Whole electrons as constraints: GeSe as its bond stretches, (8e, 7o)

The bond length is set to r = 2.14, 3.6, 4.3 and 5.4 Å. At each point H is the Coulomb Hamiltonian of 8 electrons in the 7 active orbitals of a ¹A₁ CASSCF/def2-SVP solution, with 29 inner orbitals (15 a₁, 2 a₂, 6 b₁, 6 b₂) kept full. This finite model is defined by its integrals in double precision, and its lower bounds say nothing about the continuum.

The active orbitals are rotated to diagonalize their Löwdin population on one side of the bond, A (Ge), assigned to A if that exceeds ½, and made natural within each side. At 5.4 Å, A has orbitals 1, 2, 3 and 4 of these (C2v labels):
1 (a₁): Ge 4sσ
2 (b₁): Ge 4pπ
3 (b₂): Ge 4pπ
4 (a₁): Ge 4pσ
5 (a₁): σ on Se; Se 4p 73%, Se 4s 26%
6 (b₁): Se 4pπ
7 (b₂): Se 4pπ

E(r) is H's lowest singlet eigenvalue, in millihartree (mEh) from −4474.757 hartree, and the stretching energy is E(5.4 Å) − E(2.14 Å). Do the density-matrix lower bounds share out fractions of an electron, and what does it buy to forbid that?

Energy bounds are rounded outwards (lower ones down, upper ones up). The gaps and percentages that follow come from the printed numbers.

⟨H⟩ is linear in the one- and two-electron density matrices (the moments), so its minimum under conditions that every state obeys is a lower bound, here certified in interval arithmetic. The minimizing moments are called the optimum. With annihilators a, occupations n = a†a and their total N, ⟨B†B⟩ ≥ 0 for any linear combination B of monomials aa (D), a†a† (Q) or a†a (G). For aaa (T1) or a†aa (T2), the three-electron terms cancel in ⟨B†B + BB†⟩ ≥ 0. The moments are spin-invariant, and obey the sum rules ⟨X(N − 8)⟩ = ⟨XS_z⟩ = 0 for X = 1 or a†a.

A count K, meaning a sum of occupations with integer coefficients, has integer eigenvalues, so ⟨(K − j)(K − j − 1)⟩ ≥ 0 for every whole j. This cut is linear in the moments. It says that if ⟨K⟩ has the fractional part f, then K's variance is at least f(1 − f), where G only asks for 0.

Full CI gives a numerically exact trial state Ψ, and a stretching energy of 163.382 mEh. Each lower bound below is followed by its gap to the trial energy, as a share of that. N_A counts the active electrons on A, and is listed by its mean and variance (rounded and uncertified). A ! marks a variance that no state could have.
r | E ≤ | N_A in Ψ | E ≥ by DQG | its N_A | E ≥ by DQG+T1+T2 | its N_A
2.14 Å | −0.244 | 3.839, 0.674 | −6.81 (4.0%) | 3.847, 0.632 | −0.645 (0.25%) | 3.841, 0.668
3.6 Å | 142.17 | 3.926, 0.174 | 126.98 (9.3%) | 3.900, 0.149 | 137.83 (2.7%) | 3.902, 0.158
4.3 Å | 161.75 | 3.993, 0.036 | 153.57 (5.0%) | 3.923, 0.051 ! | 159.43 (1.4%) | 3.923, 0.038 !
5.4 Å | 163.138 | 4.000, 0.000 | 159.86 (2.0%) | 3.929, 0.001 ! | 162.105 (0.63%) | 3.933, 0.001 !
So at 5.4 Å, DQG and DQG+T1+T2 share the charge between the sides as no state or mixture of states could.

At 5.4 Å, Ψ has the leading weights |2110211⟩ 0.9825, |0112211⟩ 0.0169, |2111111⟩ 0.0004 (digits are occupations), and the mean occupations 1.97, 1.00, 1.00, 0.03, 2.00, 1.00, 1.00. The DQG optimum has 1.95, 0.97, 0.97, 0.05, 2.00, 1.04, 1.04. A search over coefficients 0 and ±1 now adds, at first one at a time, cuts that are violated by over 0.001 (n with no arrow counts both spins). Each line describes the optimum under the cuts above it, only the first few are shown, and a sum marked ≈ was taken before rounding. From DQG, each line's cut is the best of up to six tried, except an opening one for N_A.

From DQG, where E ≥ 159.86:
K = N_A = n₁ + n₂ + n₃ + n₄ has the mean 1.952 + 0.965 + 0.965 + 0.046 ≈ 3.929 and, from its terms' variances and covariances, the variance 0.092 + 0.058 + 0.058 + 0.089 + 2(−0.002 − 0.002 − 0.088 − 0.055 + 0.000 + 0.000) ≈ 0.001, below 0.929×0.071 = 0.066 (in Ψ, 4.000 and 0.000). Imposing ⟨(K − 3)(K − 4)⟩ ≥ 0 gives E ≥ 161.02, with 35% of the gap closed.
K = n₁↑ + n₄↑ + n₇↑ − n₁↓ − n₄↓ has the mean 0.500 and the variance 0.225, below 0.500×0.500 = 0.250 (in Ψ, 0.500 and 0.250). Imposing ⟨K(K − 1)⟩ ≥ 0 gives E ≥ 161.06, with 37% of the gap closed so far.
K = n₁↑ + n₂↓ + n₃↓ + n₇↓ − n₁↓ has the mean 1.500 and the variance 0.217, below 0.500×0.500 = 0.250 (in Ψ, 1.500 and 0.250). Imposing ⟨(K − 1)(K − 2)⟩ ≥ 0 gives E ≥ 161.444, with 48% of the gap closed so far.
K = n₁↑ + n₇↑ − n₁↓ has the mean 0.500 and the variance 0.228, below 0.500×0.500 = 0.250 (in Ψ, 0.500 and 0.250). Imposing ⟨K(K − 1)⟩ ≥ 0 gives E ≥ 162.943, with 94% of the gap closed so far.

From DQG+T1+T2, where E ≥ 162.105:
K = N_A = n₁ + n₂ + n₃ + n₄ has the mean 3.933 and the variance 0.001, below 0.933×0.067 = 0.063 (in Ψ, 4.000 and 0.000). Imposing ⟨(K − 3)(K − 4)⟩ ≥ 0 gives E ≥ 163.104, with 97% of the gap closed.
K = n₂ + n₃ − n₆ − n₇ has the mean −0.0025 and the variance 0.0003, below 0.9975×0.0025 = 0.0025 (in Ψ, −0.0001 and 0.0002). Imposing ⟨K(K + 1)⟩ ≥ 0 gives E ≥ 163.132, with 99.4% of the gap closed so far.

At 3.6 Å, the orbitals are 1 [Ge 4sσ, a₁], 2 [Ge 4pσ, a₁], 3 [Ge 4pπ, b₁], 4 [Ge 4pπ, b₂], 5 [Se 4pπ, b₁], 6 [Se 4pπ, b₂] and 7 [Se 4pσ, a₁], with the first 4 on A. Ψ has the leading weights |2110121⟩ 0.284, |2101211⟩ 0.284, |2011112⟩ 0.236, |2001212⟩ 0.054, and the mean occupations 1.97, 0.68, 0.64, 0.64, 1.37, 1.37, 1.33. The DQG optimum has 1.95, 0.62, 0.67, 0.67, 1.35, 1.35, 1.40.

From DQG, where E ≥ 126.98:
K = n₅ + n₆ has the mean 1.350 + 1.350 ≈ 2.700 and, from its terms' variances and covariances, the variance 0.230 + 0.230 + 2(−0.142) ≈ 0.177, below 0.700×0.300 = 0.210 (in Ψ, 2.740 and 0.233). Imposing ⟨(K − 2)(K − 3)⟩ ≥ 0 gives E ≥ 127.10, with 0.8% of the gap closed.
K = n₁↑ + n₅↑ − n₁↓ has the mean 0.682 and the variance 0.206, below 0.682×0.318 = 0.217 (in Ψ, 0.685 and 0.218). Imposing ⟨K(K − 1)⟩ ≥ 0 gives E ≥ 127.26, with 1.8% of the gap closed so far.
K = n₁↑ + n₆↑ − n₁↓ has the mean 0.680 and the variance 0.200, below 0.680×0.320 = 0.218 (in Ψ, 0.685 and 0.218). Imposing ⟨K(K − 1)⟩ ≥ 0 gives E ≥ 127.81, with 5.5% of the gap closed so far.
K = n₁↑ + n₇↑ − n₁↓ has the mean 0.689 and the variance 0.203, below 0.689×0.311 = 0.214 (in Ψ, 0.667 and 0.224). Imposing ⟨K(K − 1)⟩ ≥ 0 gives E ≥ 128.21, with 8.1% of the gap closed so far.

The lower bounds after up to 37 such cuts each (at most 12 a round), with the share of each gap that the cut for N_A alone closes, and that all of them close (– if the search found none violated by over 0.001 at the start, or there was no gap):
r | DQG and cuts | N_A alone | all cuts | DQG+T1+T2 and cuts | N_A alone | all cuts
2.14 Å | −6.79 (4.0%) | – | 0.3% | −0.645 (0.25%) | – | –
3.6 Å | 128.33 (8.5%) | – | 8.9% | 137.83 (2.7%) | – | –
4.3 Å | 155.52 (3.8%) | 1.0% (E ≥ 153.65) | 24% | 159.68 (1.3%) | 10% (E ≥ 159.67) | 11%
5.4 Å | 163.043 (0.058%) | 35% (E ≥ 161.02) | 97% | 163.132 (0.0037%) | 97% (E ≥ 163.104) | 99.4%

At 5.4 Å, DQG with cuts (6.6 s, the whole search included) is tighter than DQG+T1+T2 without (1.5 s). In this orbital space the stretching energy is at least 159.86 − (−0.244) = 160.104 mEh by DQG, and at least 163.132 − (−0.244) = 163.376 by DQG+T1+T2 and cuts.